Laser alignment of 4-cyanoaniline at 1 GW/cm²

Treat 4-cyanoaniline (SMILES N#Cc1ccc(N)cc1) as a rigid rotor with polarizabilities 23.22, 13.57 and 8.02 Å³ along its principal axes of inertia a, b and c (B3LYP/def2-SVPD), in a linearly polarized, nonresonant laser. With no angular momentum about the polarization, a state is a function of the polarization's direction n = (x, y, z) in that frame. In GHz, with L = −i n×∇ on the unit sphere, rounded rotational constants, a coupling of 0.3163 per Å³·GW/cm² and an isotropic shift dropped,

H = 5.56 L_x² + 0.983 L_y² + 0.835 L_z² − 4.81x² − 1.76y².

Ignoring nuclear spin, bound the ground level E, the distance δ to the lowest level that is odd under n → −n, and the alignment ⟨x²⟩. All claims are about this model, not about experiment.

Bounds, including derived ones, are rounded outwards (lower ones down, upper ones up). Percentages come from the printed numbers.

Write X = x², Y = y² and Z = z², so that X + Y + Z = 1. Since ‖(iL_x − w·yz)ψ‖² ≥ 0, L_x² ≥ w(Z − Y) − w²YZ for any real w, and cyclically for the other axes. The choices w = (−0.105, 1.41, −1.307) give

5.56 L_x² ≥ −0.5838(Z − Y) − 0.061299YZ,
0.983 L_y² ≥ 1.38603(X − Z) − 1.9543023ZX,
0.835 L_z² ≥ −1.091345(Y − X) − 1.426387915XY,

so H ≥ U ≈ −2.3326X − 2.2675Y − 1.9698Z − 0.0613YZ − 1.9543ZX − 1.4264XY. A quadratic on a triangle is lowest at a corner, or at a stationary point of an edge or of the inside. The corners give −2.3326, −2.2675 and −1.9698, and the stationary points −2.6566 at (0.593, 0, 0.407), −2.6574 at (0.523, 0.477, 0) and −2.6580 at (0.549, 0.288, 0.163). Hence E ≥ −2.659, where the potential alone gives −4.81.

The table shows what each square is worth, with the other w's optimized again. If the w's add to zero, U is the local energy of the exponential of a quadratic form, as in Barta's method. Slack is the distance to the best upper bound below, −2.4726957, relative to the zero-point energy 2.34.

choice | bound | slack
all three free | −2.659 | 8.0%
sum zero: (−0.105, 1.4, −1.295) | −2.659 | 8.0%
without 5.56 L_x² | −2.702 | 9.8%
without 0.983 L_y² | −3.122 | 28%
without 0.835 L_z² | −3.043 | 24%

Here the third free parameter gains almost nothing over Barta's form.

From above, a constant has energy −6.57/3, so E ≤ −2.190, too high by 12% of the zero-point energy. To converge, keep the spherical harmonics of one parity up to degree J (Ritz's upper bound), and among the rest replace the potential by −4.81. That lowers H and leaves only degree J + 2 coupled, while higher degrees lie above 0.835(J + 4)(J + 5) − 4.81.

J (even, odd) | E | odd level | δ | time
0, 1 | [−2.62, −2.19] | [−1.57, −1.41] | [0.62, 1.21] | 10 ms
2, 3 | [−2.4731, −2.4696] | [−1.53281, −1.53231] | [0.9367, 0.9408] | 10 ms
4, 5 | [−2.4727007, −2.4726957] | [−1.53276401, −1.53276363] | [0.939931, 0.939938] | 10 ms

This passes the three squares at J = 0. Without the laser δ would be 1.818, so it is now 0.52 of that. E is concave in the coefficient 4.81 of −x², with slope −⟨x²⟩. It is at least −2.44884 at 4.76 and −2.49667 at 4.86, and at most −2.47269 midway. So (−2.44884 + 2.47269)/0.05 ≤ ⟨x²⟩ ≤ (−2.47269 + 2.49667)/0.05, and the a axis of 4-cyanoaniline has 0.4770 ≤ ⟨x²⟩ ≤ 0.4796. The last Ritz state has means (0.478, 0.266, 0.255) for (X, Y, Z), uncertified.

Gaps and ratios use the printed bounds unless stated. Intermediate decimals and uncertified values are each rounded from full precision.